Building a superpotential for a sum of two powers in two dimensions, one function at a time

In the continuum in two dimensions, H = −∇² + V(r) (ħ = 1, mass ½), with V(r) = r² − 0.2/√r. Bound the lowest level E with m = 0 and with |m| = 2 by factorizing H. Errors are relative to the kinetic energy.

Bounds are rounded outwards (lower ones down, upper ones up). Errors come from the printed numbers, unless stated otherwise; those marked "under" are worst cases, rounded up.

For m = 0 and any φ(r), let A = d/dr − 1/(2r) + φ. On reduced radial functions H = A†A + L, where L = V + φ′ + φ/r − φ², so E ≥ inf L (Barta), as A†A ≥ 0. If the solution of Au = 0 has a finite norm and energy, it gives the upper bound ⟨L⟩. Maximizing inf L is a convex problem. Of 34 candidate terms, each step adds the one that does best and can be rounded and proved in interval arithmetic, with near ties going to the shorter formula. A few of the others, picked by rank, are compared with it, using unrounded and uncertified optima. The tables give each step's bounds, L at a few radii, and the time to round and prove the lower bound. Errors are measured from the middle of the node count's interval.

1. Alone, √r leaves an error of 46%. Using √(0.2 + r) instead would make it 1.2 times as large, and using a constant instead would make it 2.1 times as large. With φ = √r, L = 1.3/√r − r + r² ≥ 1.28, tightest at r ≈ 0.89. Here u = √r exp(−2r^(3/2)/3).
2. Adding r removes 95% of the error. That gain would be 79% as large with r e^(−2r), under 1% with 1/(2 + r) and under 1% with 1/r. With φ = 0.134√r + 0.9r, L = 0.001/√r + 1.8 − 0.017956r − 0.2412r^(3/2) + 0.19r² ≥ 1.731, tightest at r ≈ 1.0. Here u = √r exp(−67r^(3/2)/750 − 0.45r²).
3. Adding r e^(−0.5r) removes 99% of the error. That gain would be 94% as large with r/√(1 + r²), 79% with a constant and under 1% with 1/r. With φ = 0.1337√r + 0.94556r − 0.07124r e^(−0.5r), L = 0.00055/√r + 1.89112 − 0.01787569r − 0.252842744r^(3/2) + 0.1059162864r² − 0.14248e^(−0.5r) + 0.03562r e^(−0.5r) + 0.019049576r^(3/2) e^(−0.5r) + 0.1347233888r²e^(−0.5r) − 0.0050751376r²e^(−r) ≥ 1.75336, tightest at r ≈ 0.040, 0.79 and 2.1.
4. Adding r/(4 + r²) removes 79% of the error. That gain would be 96% as large with r/√(0.25 + r²). With φ = 0.135√r + 0.9448r − 0.0802r e^(−0.5r) + 0.0244r/(4 + r²), φ′ = 0.0675/√r + 0.9448 + 0.0401(r − 2)e^(−0.5r) − 0.0244(2 + r)(r − 2)/(4 + r²)² and L ≥ 1.753558, tightest at r ≈ 0.22 and 0.76.
5. Adding r e^(−2r) removes 74% of the error. That gain would be 65% as large with r/√(0.04 + r²). With φ = 0.134√r + 0.94606r − 0.0987r e^(−0.5r) + 0.073936r/(4 + r²) + 0.00783r e^(−2r), φ′ = 0.067/√r + 0.94606 + 0.04935(r − 2)e^(−0.5r) − 0.073936(2 + r)(r − 2)/(4 + r²)² + 0.00783(1 − 2r)e^(−2r) and L ≥ 1.753596, tightest at r ≈ 0.53, 1.2 and 2.0.

A validated node count gives 1.75360919 < E < 1.75360921, with a kinetic energy near 1.03.
step | lower | error | upper | error | L(0.07) | L(0.39) | L(0.82) | L(1.4) | L(2) | time
1 | 1.28 | 46% | 1.827 | 7.1% | 4.85 | 1.84 | 1.29 | 1.66 | 2.92 | 4 ms
2 | 1.731 | 2.2% | 1.75375 | 0.014% | 1.799 | 1.765 | 1.735 | 1.749 | 1.843 | 20 ms
3 | 1.75336 | 0.024% | 1.753609206 | under 2×10⁻⁶% | 1.75357 | 1.75391 | 1.75337 | 1.75367 | 1.75339 | 60 ms
4 | 1.753558 | 0.0050% | 1.753609207 | under 2×10⁻⁶% | 1.754565 | 1.753583 | 1.753560 | 1.753581 | 1.753708 | 70 ms
5 | 1.753596 | 0.0013% | 1.753609201 | under 2×10⁻⁶% | 1.753698 | 1.753605 | 1.753603 | 1.753603 | 1.753597 | 0.1 s

Refitting without one term multiplies the final unrounded error by ∞ (√r), 2800 (r), 19 (r e^(−0.5r)), 5.5 (r/(4 + r²)) and 3.8 (r e^(−2r)). At step 4 the dual optimum (uncertified), the lowest-energy distribution that these terms can't rule out, puts probabilities 0.178, 0.619 and 0.203 at r ≈ 0.210, 0.798 and 1.67. Its ⟨r⟩ ≈ 0.870 and ⟨V⟩ ≈ 0.720 compare with the true 0.871 and 0.722.

For |m| = 2, L = V + φ′ + 5φ/r − φ².

1. Alone, √r leaves an error of 17%. Using √(0.5 + r) instead would make it 1.2 times as large, and using a constant instead would make it 2.0 times as large. With φ = 1.3√r, L = 6.95/√r − 1.69r + r² ≥ 5.34, tightest at r ≈ 1.7. Here u = r^(5/2) exp(−13r^(3/2)/15).
2. Adding r removes 99% of the error. That gain would be 93% as large with r e^(−r). With φ = 0.0364√r + 0.979r, L = 0.0002/√r + 5.874 − 0.00132496r − 0.0712712r^(3/2) + 0.041559r² ≥ 5.834, tightest at r ≈ 1.7. Here u = r^(5/2) exp(−91r^(3/2)/3750 − 0.4895r²).
3. Adding e^(−0.5r) removes 98% of the error. That gain would be 99.7% as large with r e^(−0.5r). With φ = 0.011√r + 0.99618r + 0.01048e^(−0.5r), L = −0.1395/√r + 5.97708 − 0.000121r − 0.02191596r^(3/2) + 0.0076254076r² + 0.0524e^(−0.5r)/r − 0.00524e^(−0.5r) − 0.00023056√r e^(−0.5r) − 0.0208799328r e^(−0.5r) − 0.0001098304e^(−r) ≥ 5.838914, tightest at r ≈ 1.1 and 2.1.

A validated node count gives 5.83901112 < E < 5.83901113, with a kinetic energy near 3.02.
step | lower | error | upper | error | L(0.6) | L(1.1) | L(1.6) | L(2.2) | L(3) | time
1 | 5.34 | 17% | 5.924 | 2.8% | 8.32 | 5.98 | 5.35 | 5.81 | 7.94 | 5 ms
2 | 5.834 | 0.17% | 5.8390185 | 0.00024% | 5.8553 | 5.8408 | 5.8342 | 5.8398 | 5.8738 | 20 ms
3 | 5.838914 | 0.0032% | 5.839011140 | under 7×10⁻⁷% | 5.84082 | 5.838915 | 5.838965 | 5.838923 | 5.839583 | 50 ms

At step 3 the dual optimum (uncertified), the lowest-energy distribution that these terms can't rule out, puts probabilities 0.4354 and 0.5646 at r ≈ 1.100 and 2.084. Its ⟨r⟩ ≈ 1.66 and ⟨V⟩ ≈ 2.82 compare with the true 1.66 and 2.82.

These factorizations alone put the excitation energy between 4.08530 and 4.08542.